Staging in an intercalation compound, with V₂, V₃, V₄, V₅ and μ

Each gallery of an infinite layered host is empty or full, n = 0 or 1, and full galleries must be at least 2 apart. The energy is the sum over i of w = V₂nᵢ₋₂nᵢ + V₃nᵢ₋₃nᵢ + V₄nᵢ₋₄nᵢ + V₅nᵢ₋₅nᵢ − μnᵢ. Bound the least energy per gallery, E₀, over all sequences, for (V₂, V₃, V₄, V₅, μ) = (4, −4, −3, 3, 1), (−2, 6, 5, −3, 2) and (3, 3, 1, 1, 7).

A sequence is a walk v → v′ on 13 states, the last five symbols, and w(x) is the cost of appending x, with × if that is forbidden. For any function u, u(v′) − u(v) telescopes, so E₀ ≥ min [w + u(v′) − u(v)] over all steps. Any cycle's mean cost is an upper bound, and the best u reaches the minimum mean cycle.

For (4, −4, −3, 3, 1), no step is cheaper than appending 1 to 00100, so E₀ ≥ −4 − 1 = −5. Howard's policy iteration chooses one step p from each state, at first the cheapest. It keeps the best cycle, reroutes the states that miss it, and solves u(v) = w − (cycle mean) + u(v′) along p. The next round takes the steps of least w + u(v′). The table gives each round's p, after rerouting, and its u.

v | w(0) | w(1) | p₁ | u₁ | p₂ | u₂
00000 | 0 | −1 | 1 | 4 | 1 | 4
00001 | 0 | × | 0 | 10/3 | 0 | 10/3
00010 | 0 | 3 | 0 | 5/3 | 0 | 5/3
00100 | 0 | −5 | 1 | 0 | 1 | 0
00101 | 0 | × | 0 | 19/3 | 0 | 6
01000 | 0 | −4 | 1 | 1 | 1 | 1
01001 | 0 | × | 0 | 10/3 | 0 | 10/3
01010 | 0 | 0 | 0 | 14/3 | 0 | 13/3
10000 | 0 | 2 | 0 | 17/3 | 0 | 17/3
10001 | 0 | × | 0 | 10/3 | 0 | 10/3
10010 | 0 | 6 | 0 | 5/3 | 0 | 5/3
10100 | 0 | −2 | 1 | 3 | 0 | 8/3
10101 | 0 | × | 0 | 19/3 | 0 | 6

Gaps are relative to the full range of the energy per gallery, from the minimum to the maximum mean cycle, 37/15.
Round 1: repeating (100) gives E₀ ≤ −5/3. The worst step, 10100 → 01000, gives E₀ ≥ 1 − 3 = −2, a gap of 14%.
Round 2: repeating (100) gives E₀ ≤ −5/3. Take u = u₂. Then no excess Δ = w + u(v′) − u(v) + 5/3 is negative:

v | u | Δ(0) | Δ(1)
00000 | 4 | 5/3 | 0
00001 | 10/3 | 0 | ×
00010 | 5/3 | 0 | 9
00100 | 0 | 8/3 | 0
00101 | 6 | 0 | ×
01000 | 1 | 19/3 | 0
01001 | 10/3 | 0 | ×
01010 | 13/3 | 0 | 10/3
10000 | 17/3 | 0 | 4/3
10001 | 10/3 | 0 | ×
10010 | 5/3 | 0 | 12
10100 | 8/3 | 0 | 1/3
10101 | 6 | 0 | ×

Δ vanishes along 01001 → 10010 → 00100 → 01001, which repeats (001), which is stage 3, so E₀ = (V₃ − μ)/3 = −5/3. No other cycle ties. A cheapest fault, …(001) 0001001 (001)…, pays 8/3 on 00100 → 01000. Now vary μ alone. As E₀ is concave, certificates at the crossings and limits (not shown) prove the whole table.

a ground state | E₀ | range
(0) | 0 | μ ≤ −4
(001) | (−4 − μ)/3 | −4 ≤ μ ≤ 11
(01) | (1 − μ)/2 | μ ≥ 11

For (−2, 6, 5, −3, 2), no step is cheaper than appending 1 to 10010, so E₀ ≥ −2 − 3 − 2 = −7.

v | w(0) | w(1) | p₁ | u₁
00000 | 0 | −2 | 1 | −5/7
00001 | 0 | × | 0 | 0
00010 | 0 | −4 | 1 | −9/7
00100 | 0 | 4 | 0 | −8/7
00101 | 0 | × | 0 | 10/7
01000 | 0 | 3 | 0 | −17/7
01001 | 0 | × | 0 | −3
01010 | 0 | 1 | 0 | 1/7
10000 | 0 | −5 | 1 | −26/7
10001 | 0 | × | 0 | 0
10010 | 0 | −7 | 1 | −30/7
10100 | 0 | 1 | 0 | −8/7
10101 | 0 | × | 0 | 10/7

Round 1: repeating (0100001) gives E₀ ≤ −9/7. Take u = u₁. Then no excess Δ = w + u(v′) − u(v) + 9/7 is negative:

v | u | Δ(0) | Δ(1)
00000 | −5/7 | 9/7 | 0
00001 | 0 | 0 | ×
00010 | −9/7 | 10/7 | 0
00100 | −8/7 | 0 | 24/7
00101 | 10/7 | 0 | ×
01000 | −17/7 | 0 | 47/7
01001 | −3 | 0 | ×
01010 | 1/7 | 0 | 25/7
10000 | −26/7 | 30/7 | 0
10001 | 0 | 0 | ×
10010 | −30/7 | 31/7 | 0
10100 | −8/7 | 0 | 3/7
10101 | 10/7 | 0 | ×

Δ vanishes along 00101 → 01010 → 10100 → 01000 → 10000 → 00001 → 00010 → 00101, which repeats (0000101), with spacings 5 and 2, so E₀ = (V₂ + V₅ − 2μ)/7 = −9/7. No other cycle ties. A cheapest fault, …(0000101) 00101 (0000101)…, pays 3/7 on 10100 → 01001. Now vary μ alone.

a ground state | E₀ | range
(0) | 0 | μ ≤ −3
(00001) | (−3 − μ)/5 | −3 ≤ μ ≤ −4/3
(0000101) | (−5 − 2μ)/7 | −4/3 ≤ μ ≤ 11/4
(00101) | (−2 − 2μ)/5 | 11/4 ≤ μ ≤ 19
(01) | (3 − μ)/2 | μ ≥ 19

For (3, 3, 1, 1, 7), no step is cheaper than appending 1 to 00000, so E₀ ≥ −7.

v | w(0) | w(1) | p₁ | u₁ | p₂ | u₂ | p₃ | u₃
00000 | 0 | −7 | 1 | −5 | 1 | −5 | 1 | −11/3
00001 | 0 | × | 0 | 1/2 | 0 | 1/2 | 0 | 5/3
00010 | 0 | −4 | 1 | −1 | 1 | −1 | 1 | 0
00100 | 0 | −4 | 1 | −1 | 0 | −5/2 | 0 | −1
00101 | 0 | × | 0 | 3/2 | 0 | 3/2 | 0 | 7/3
01000 | 0 | −6 | 1 | −4 | 1 | −4 | 1 | −8/3
01001 | 0 | × | 0 | 3/2 | 0 | 3/2 | 0 | 7/3
01010 | 0 | −3 | 1 | 0 | 1 | 0 | 0 | 2/3
10000 | 0 | −6 | 1 | −4 | 1 | −4 | 1 | −8/3
10001 | 0 | × | 0 | 1/2 | 0 | 1/2 | 0 | 5/3
10010 | 0 | −3 | 1 | 0 | 1 | 0 | 0 | 2/3
10100 | 0 | −3 | 1 | 0 | 0 | −5/2 | 0 | −1
10101 | 0 | × | 0 | 3/2 | 0 | 3/2 | 0 | 7/3

Gaps are relative to the full range, 5/3.
Round 1: repeating (10) gives E₀ ≤ −3/2. The worst step, 10100 → 01000, gives E₀ ≥ −4, a gap of 150%.
Round 2: repeating (10) gives E₀ ≤ −3/2. A worst step, 01010 → 10100, gives E₀ ≥ −5/2, a gap of 60%.
Round 3: repeating (100010) gives E₀ ≤ −5/3. Take u = u₃. Then no excess Δ = w + u(v′) − u(v) + 5/3 is negative:

v | u | Δ(0) | Δ(1)
00000 | −11/3 | 5/3 | 0
00001 | 5/3 | 0 | ×
00010 | 0 | 2/3 | 0
00100 | −1 | 0 | 1
00101 | 7/3 | 0 | ×
01000 | −8/3 | 5/3 | 0
01001 | 7/3 | 0 | ×
01010 | 2/3 | 0 | 1/3
10000 | −8/3 | 2/3 | 0
10001 | 5/3 | 0 | ×
10010 | 2/3 | 0 | 1/3
10100 | −1 | 0 | 2
10101 | 7/3 | 0 | ×

Δ vanishes along 00101 → 01010 → 10100 → 01000 → 10001 → 00010 → 00101, which repeats (000101), with spacings 4 and 2, so E₀ = (V₂ + V₄ − 2μ)/6 = −5/3. No other cycle ties. A cheapest fault, …(000101) 01000101 (000101)…, pays 1/3 on 01010 → 10101. Now vary μ alone.

a ground state | E₀ | range
(0) | 0 | μ ≤ 0
(000001) | −μ/6 | 0 ≤ μ ≤ 3
(0001) | (1 − μ)/4 | 3 ≤ μ ≤ 5
(000101) | (2 − μ)/3 | 5 ≤ μ ≤ 8
(01) | (4 − μ)/2 | μ ≥ 8